Three gravitating masses, 3, 4 and 4

In the 3D continuum (ħ = 1), three particles with masses 3, 4 and 4 have
H = p₁²/6 + p₂²/8 + p₃²/8 − 12/r₁₂ − 12/r₁₃ − 16/r₂₃.
E is the bottom of the spectrum at zero total momentum, with no exchange symmetry imposed.

Final and intermediate bounds are rounded outwards (lower ones down, upper ones up), with their coefficients rounded in the safe direction and the minima after the result to the nearest. Gaps come from the printed bounds.

1. Pairs. If the momentum k is conjugate to a separation r, then ak² − g/r is a hydrogen atom, so at least −g²/(4a). A sum of such terms is at least the sum of their minima. If each particle splits its kinetic energy equally among its pairs, they get a = 7/48, 7/48, 1/8, and E ≥ −(2·144/(7/48) + 256/(1/8))/4 = −7040/7 ≥ −1005.8.

2. Pairs at zero total momentum. Each of these momenta is conjugate to its pair's separation, and is squared using p₁ + p₂ + p₃ = 0:
k₁₂ = 0.6p₁ − 0.4p₂, k₁₂² = 0.6p₁² + 0.4p₂² − 0.24p₃²
k₁₃ = 0.6p₁ − 0.4p₃, k₁₃² = 0.6p₁² − 0.24p₂² + 0.4p₃²
k₂₃ = p₂/2 − p₃/2, k₂₃² = −p₁²/4 + p₂²/2 + p₃²/2
The kinetic energy is at least 0.178k₁₂² + 0.178k₁₃² + 0.193k₂₃², term by term:
p₁²: 0.6·0.178 + 0.6·0.178 − (1/4)·0.193 ≤ 1/6
p₂²: 0.4·0.178 − 0.24·0.178 + (1/2)·0.193 ≤ 1/8
p₃²: −0.24·0.178 + 0.4·0.178 + (1/2)·0.193 ≤ 1/8
So E ≥ −(2·144/0.178 + 256/0.193)/4 ≥ −736.2.

3. Local energy. The positive ψ = exp(−144r₁₂/7 − 144r₁₃/7 − 32r₂₃) cancels every 1/r, and by Barta's inequality E is at least the least value of
Hψ/ψ = −864/7 − 864/7 − 256 − (6912/49)·cos θ₁ − (1152/7)·cos θ₂ − (1152/7)·cos θ₃,
where θᵢ is the triangle's angle at i. With unit vectors eᵢ along the opposite sides, taken round the triangle, Σ wᵢ cos θᵢ = w₁w₂w₃(Σ 1/wᵢ² − |Σ eᵢ/wᵢ|²)/2. Dropping the square leaves ((1152/7)·(1152/7)/(6912/49) + (1152/7)·(6912/49)/(1152/7) + (1152/7)·(6912/49)/(1152/7))/2 = 11616/49. So E ≥ −740.0.

4. A trial state. Any state's mean energy bounds E from above. Put r₁₂ = x + y, r₁₃ = x + z, r₂₃ = y + z, with volume r₁₂r₁₃r₂₃ dx dy dz. For the weight exp(−αx − βy − γz), let Π = αβγ. In units of 1/Π³, the overlap (the integral of 1) is 2(α + β + γ)(αβ + αγ + βγ) − 4Π, and the integral of 1/r₁₂ is 2α²β² + (α + β + γ)Π. By parts, ψ = e^(−F) has ⟨p²⟩ = ⟨∇²F⟩/2. Take ψ = exp(−r₁₂ − r₁₃ − 3r₂₃/2).
ψ² has (α, β, γ) = (4, 5, 5), Π = 100 and overlap 2·14·65 − 4·100 = 1420. 1/r₁₂ gives 2·20² + 1400 = 2200, 1/r₁₃ gives 2·20² + 1400 = 2200 and 1/r₂₃ gives 2·25² + 1400 = 2650.
Then p₁² gives 2200 + 2200 = 4400, p₂² gives 2200 + (3/2)·2650 = 6175 and p₃² gives 2200 + (3/2)·2650 = 6175. The kinetic energy is (1/6)·4400 + (1/8)·6175 + (1/8)·6175 = 27325/12 and the net attraction is 12·2200 + 12·2200 + 16·2650 = 95200.
Multiplying the exponents by λ gives ⟨H⟩ ≤ 1.6036λ² − 67.042λ. At λ ≈ 20.90, E ≤ −67.042²/(4·1.6036) ≤ −700.7.

Result: −736.2 ≤ E ≤ −700.7. Relative to the trial state's total binding, 700.7, the gaps are 43.5% (equal shares), 5.1% (tuned shares) and 5.6% (local energy). A large basis gives −701.0 (uncertified), 35.2 above the lower bound and 0.3 below the upper.

Since ⟨k²⟩ ≥ ⟨1/r⟩², step 2 also shows that the true ground state has Σ a(⟨1/r⟩ − g/(2a))² ≤ 736.2 − 700.7 = 35.5. Hence
⟨1/r₁₂⟩ lies within √(35.5/0.178) of 12/(2·0.178), so between 19.5 and 47.9; the trial state has 32.4.
⟨1/r₁₃⟩ lies within √(35.5/0.178) of 12/(2·0.178), so between 19.5 and 47.9; the trial state has 32.4.
⟨1/r₂₃⟩ lies within √(35.5/0.193) of 16/(2·0.193), so between 27.8 and 55.1; the trial state has 39.0.

Second case. Three particles with masses 3, 4 and 4 have
H = p₁²/6 + p₂²/8 + p₃²/8 − 1/r₁₂ − 1/r₁₃ − 1/r₂₃.

1. Pairs. If each particle splits its kinetic energy equally among its pairs, they get a = 7/48, 7/48, 1/8, and E ≥ −(2/(7/48) + 1/(1/8))/4 = −38/7 ≥ −5.429.

2. Pairs at zero total momentum.
k₁₂ = 0.56p₁ − 0.44p₂, k₁₂² = 0.56p₁² + 0.44p₂² − 0.2464p₃²
k₁₃ = 0.56p₁ − 0.44p₃, k₁₃² = 0.56p₁² − 0.2464p₂² + 0.44p₃²
k₂₃ = p₂/2 − p₃/2, k₂₃² = −p₁²/4 + p₂²/2 + p₃²/2
The kinetic energy is at least 0.188k₁₂² + 0.188k₁₃² + 0.177k₂₃², term by term:
p₁²: 0.56·0.188 + 0.56·0.188 − (1/4)·0.177 ≤ 1/6
p₂²: 0.44·0.188 − 0.2464·0.188 + (1/2)·0.177 ≤ 1/8
p₃²: −0.2464·0.188 + 0.44·0.188 + (1/2)·0.177 ≤ 1/8
So E ≥ −(2/0.188 + 1/0.177)/4 ≥ −4.073.

3. Local energy. The positive ψ = exp(−12r₁₂/7 − 12r₁₃/7 − 2r₂₃) cancels every 1/r, and by Barta's inequality E is at least the least value of
Hψ/ψ = −6/7 − 6/7 − 1 − (48/49)·cos θ₁ − (6/7)·cos θ₂ − (6/7)·cos θ₃,
where θᵢ is the triangle's angle at i. Dropping the square leaves ((48/49)·(6/7)/(6/7) + (48/49)·(6/7)/(6/7) + (6/7)·(6/7)/(48/49))/2 = 531/392. So E ≥ −4.069.

4. A trial state. Take ψ = exp(−2r₁₂ − 2r₁₃ − 5r₂₃/2).
ψ² has (α, β, γ) = (8, 9, 9), Π = 648 and overlap 2·26·225 − 4·648 = 9108. 1/r₁₂ gives 2·72² + 16848 = 27216, 1/r₁₃ gives 2·72² + 16848 = 27216 and 1/r₂₃ gives 2·81² + 16848 = 29970.
Then p₁² gives 2·27216 + 2·27216 = 108864, p₂² gives 2·27216 + (5/2)·29970 = 129357 and p₃² gives 2·27216 + (5/2)·29970 = 129357. The kinetic energy is (1/6)·108864 + (1/8)·129357 + (1/8)·129357 = 201933/4 and the net attraction is 27216 + 27216 + 29970 = 84402.
Multiplying the exponents by λ gives ⟨H⟩ ≤ 5.5428λ² − 9.2667λ. At λ ≈ 0.8359, E ≤ −9.2667²/(4·5.5428) ≤ −3.873.

Result: −4.069 ≤ E ≤ −3.873. Relative to the trial state's total binding, 3.873, the gaps are 40.2% (equal shares), 5.2% (tuned shares) and 5.1% (local energy). A large basis gives −3.876 (uncertified).

In the trial state at λ = 0.8359, ⟨p₁²⟩ ≈ 8.3516, ⟨p₂²⟩ ≈ 9.9237 and ⟨p₃²⟩ ≈ 9.9237. The pair terms of step 2 then average:
12: 0.188·6.5981 − 2.4978 ≈ −1.257, against the minimum −1.330
13: 0.188·6.5981 − 2.4978 ≈ −1.257, against the minimum −1.330
23: 0.177·7.8358 − 2.7505 ≈ −1.364, against the minimum −1.412